Order of two Bloch levels at Γ in a tetragonal lattice with space group P4₃22

A particle in the infinite continuum has H = −∇² + V, with

V = 0.4 C₁ + 0.3 C₂ − 0.5 C₃
C₁ = cos x + cos y
C₂ = sin x sin z + sin y cos z
C₃ = cos x cos y

The coordinates are the phases bᵢ·r of the cell's reciprocal basis, so ∇² = ∂x² + ∂y² + 0.75∂z², with energies in units of ħ²b₁²/2m. Reciprocal vectors G = (h, j, l) have integer entries, and |G|² = h² + j² + 0.75l².

At Bloch vector k = (0, 0, 0), sector A is even under (x, y, z) → (y, x, −z + π/2) and (−y, x, z + 3π/2). Sector B is odd under (−x, −y, z + π) and (−x, y, −z). Bound their lowest levels, E_A and E_B, and Δ = E_B − E_A.

Bounds are rounded outwards (lower ones down, upper ones up). Percentages, and bounds on Δ for this V, come from the printed numbers.

Term by term V ≥ −(0.4×2 + 0.3×2 + 0.5×1) = −1.9, and subdividing the cell proves V ≥ v = −1.35.

Sector A has symmetrized waves of kinetic energy 0, 1, 1.75, …, of which eight are needed.

function | kinetic energy t | mean square
f₁ = 1 | 0 | 1
f₂ = cos x + cos y | 1 | 1
f₃ = sin x sin z + sin y cos z | 1.75 | 1/2
f₄ = cos x cos y | 2 | 1/4
f₅ = cos x sin y cos z + sin x cos y sin z | 2.75 | 1/4
f₆ = cos 2x + cos 2y | 4 | 1
f₇ = sin 2x sin z + sin 2y cos z | 4.75 | 1/2
f₈ = cos 2x cos y + cos x cos 2y | 5 | 1/2

C₁f₁ = f₂
C₂f₁ = f₃
C₃f₁ = f₄
Vf₁ = 0.4 f₂ + 0.3 f₃ − 0.5 f₄
C₁f₂ = f₁ + 2 f₄ + (1/2) f₆
C₂f₂ = f₅ + (1/2) f₇
C₃f₂ = (1/2) f₂ + (1/2) f₈
Vf₂ = 0.4 f₁ − 0.25 f₂ + 0.8 f₄ + 0.3 f₅ + 0.2 f₆ + 0.15 f₇ − 0.25 f₈

So f₁ has energy θ = 0, and squared couplings (after normalization) w₂ = 0.4² = 0.16, w₃ = 0.3²/2 = 0.045 and w₄ = 0.5²/4 = 0.0625. Orthogonal to f₁ and f₂, H ≥ t + v ≥ 1.75 − 1.35 = 0.4. So E = −0.382 is a lower bound if the Schur complement of H − E on f₁ and f₂ is nonnegative. Each other function lowers that by at most the product of its couplings over t + v − E, which leaves [[a, b], [b, c]], with
a = 0.382 − 0.045/0.782 − 0.0625/1.032 ≥ 0.2638
c = 1.132 − 0.16/1.032 − 0.0225/1.782 − 0.04/3.032 − 0.01125/3.782 − 0.03125/4.032 ≥ 0.9404
|b| = |0.4 + 0.1/1.032| ≤ 0.4969
As a > 0 and ac ≥ b², E_A ≥ −0.382. From above, f₁ + u f₂ has energy (0.8 u + 0.75 u²)/(1 + u²), and u = −0.43 gives E_A ≤ −0.173.

Sector B starts at t = 0.75, 1, 1.75, …, of which twelve are needed.

function | t | mean square
g₁ = sin z | 0.75 | 1/2
g₂ = sin x | 1 | 1/2
g₃ = cos x sin z | 1.75 | 1/4
g₄ = cos y sin z | 1.75 | 1/4
g₅ = sin x cos y | 2 | 1/4
g₆ = sin x sin y cos z | 2.75 | 1/8
g₇ = cos x cos y sin z | 2.75 | 1/8
g₈ = sin 2x | 4 | 1/2
g₉ = sin x cos 2z | 4 | 1/4
g₁₀ = sin y sin 2z | 4 | 1/4
g₁₁ = cos 2x sin z | 4.75 | 1/4
g₁₂ = sin 2x cos y | 5 | 1/4

C₁g₁ = g₃ + g₄
C₂g₁ = (1/2) g₂ − (1/2) g₉ + (1/2) g₁₀
C₃g₁ = g₇
Vg₁ = 0.15 g₂ + 0.4 g₃ + 0.4 g₄ − 0.5 g₇ − 0.15 g₉ + 0.15 g₁₀
C₁g₂ = g₅ + (1/2) g₈
C₂g₂ = (1/2) g₁ + g₆ − (1/2) g₁₁
C₃g₂ = (1/2) g₁₂
Vg₂ = 0.15 g₁ + 0.4 g₅ + 0.3 g₆ + 0.2 g₈ − 0.15 g₁₁ − 0.25 g₁₂

Here θ = 0.75, and w₂ = 0.15² = 0.0225, w₃ = 0.4²/2 = 0.08, w₄ = 0.4²/2 = 0.08, w₇ = 0.5²/4 = 0.0625, w₉ = 0.15²/2 = 0.01125 and w₁₀ = 0.15²/2 = 0.01125. Keeping g₁ and g₂, with E = 0.1 below 1.75 − 1.35:
a = 0.65 − 0.16/0.3 − 0.0625/1.3 − 0.0225/2.55 ≥ 0.059
c = 0.9 − 0.08/0.55 − 0.0225/1.3 − 0.04/2.55 − 0.01125/3.3 − 0.03125/3.55 ≥ 0.709
b = 0.15
As a > 0 and ac ≥ b², E_B ≥ 0.1. From above, g₁ + u g₂ has energy (0.75 + 0.3 u + u²)/(1 + u²), and u = −0.47 gives E_B ≤ 0.68.

So far 0.273 ≤ Δ ≤ 1.062, which already puts A lower. Now let P project on a sector's n functions of least kinetic energy, listed above or not. Ritz's upper bound ignores the rest. Schur's lower bound keeps the couplings to them, but lowers V to −1.35 among them. Aronszajn's lowers W = V + 1.35 ≥ 0 to WP(PWP)⁻¹PW, and also bounds the second level, which Temple's inequality needs.

sector | n | Ritz (upper) | Schur | Aronszajn | Temple | (upper − best lower)/splitting | time
A | 1 | 0.00 | −0.65 | −0.55 | −2.69 | 76% | 4 ms
A | 3 | −0.19 | −0.36 | −0.33 | −0.38 | 19% | 4 ms
A | 7 | −0.2660 | −0.2726 | −0.2720 | −0.2893 | 0.83% | 4 ms
A | 17 | −0.271066 | −0.271114 | −0.271112 | −0.271432 | 0.0064% | 5 ms
A | 38 | −0.27110787 | −0.27110794 | −0.27110794 | −0.27110880 | 9.7×10⁻⁶% | 6 ms
B | 1 | 0.75 | −0.38 | −0.36 | no bound | 154% | 4 ms
B | 4 | 0.54 | 0.32 | 0.37 | −3.31 | 24% | 4 ms
B | 10 | 0.4564 | 0.4454 | 0.4464 | 0.3764 | 1.4% | 5 ms
B | 23 | 0.44837 | 0.44800 | 0.44802 | 0.44331 | 0.049% | 6 ms
B | 51 | 0.4480662 | 0.4480606 | 0.4480608 | 0.4479364 | 0.00075% | 10 ms

Hence 0.71916867 ≤ Δ ≤ 0.71917414, and A is lower. Among all the levels at this k (uncertified), E_A is band 1 and E_B is shared by bands 2 and 3.

First-order perturbation theory gives Δ = 0.75. Second order gives 0 − 0.16/1 − 0.045/1.75 − 0.0625/2 ≈ −0.217 for A, which is provably too high, by about 7.5% of |Δ|. For B it gives 0.75 − 0.0225/0.25 − 0.16/1 − 0.0625/2 − 0.0225/3.25 ≈ 0.462, which is provably too high, by about 1.9% of |Δ|.

By Hellmann–Feynman, ⟨C⟩ is a level's slope in that term's amplitude. Every term has mean 0 in f₁ and g₁. The means in the converged states are uncertified, and the last column is proved.

term | mean in state A | in state B | Δ without the term
C₁ | −0.94 | −0.89 | [0.701, 0.702]
C₂ | −0.14 | −0.32 | [0.749, 0.751]
C₃ | 0.27 | 0.24 | [0.708, 0.709]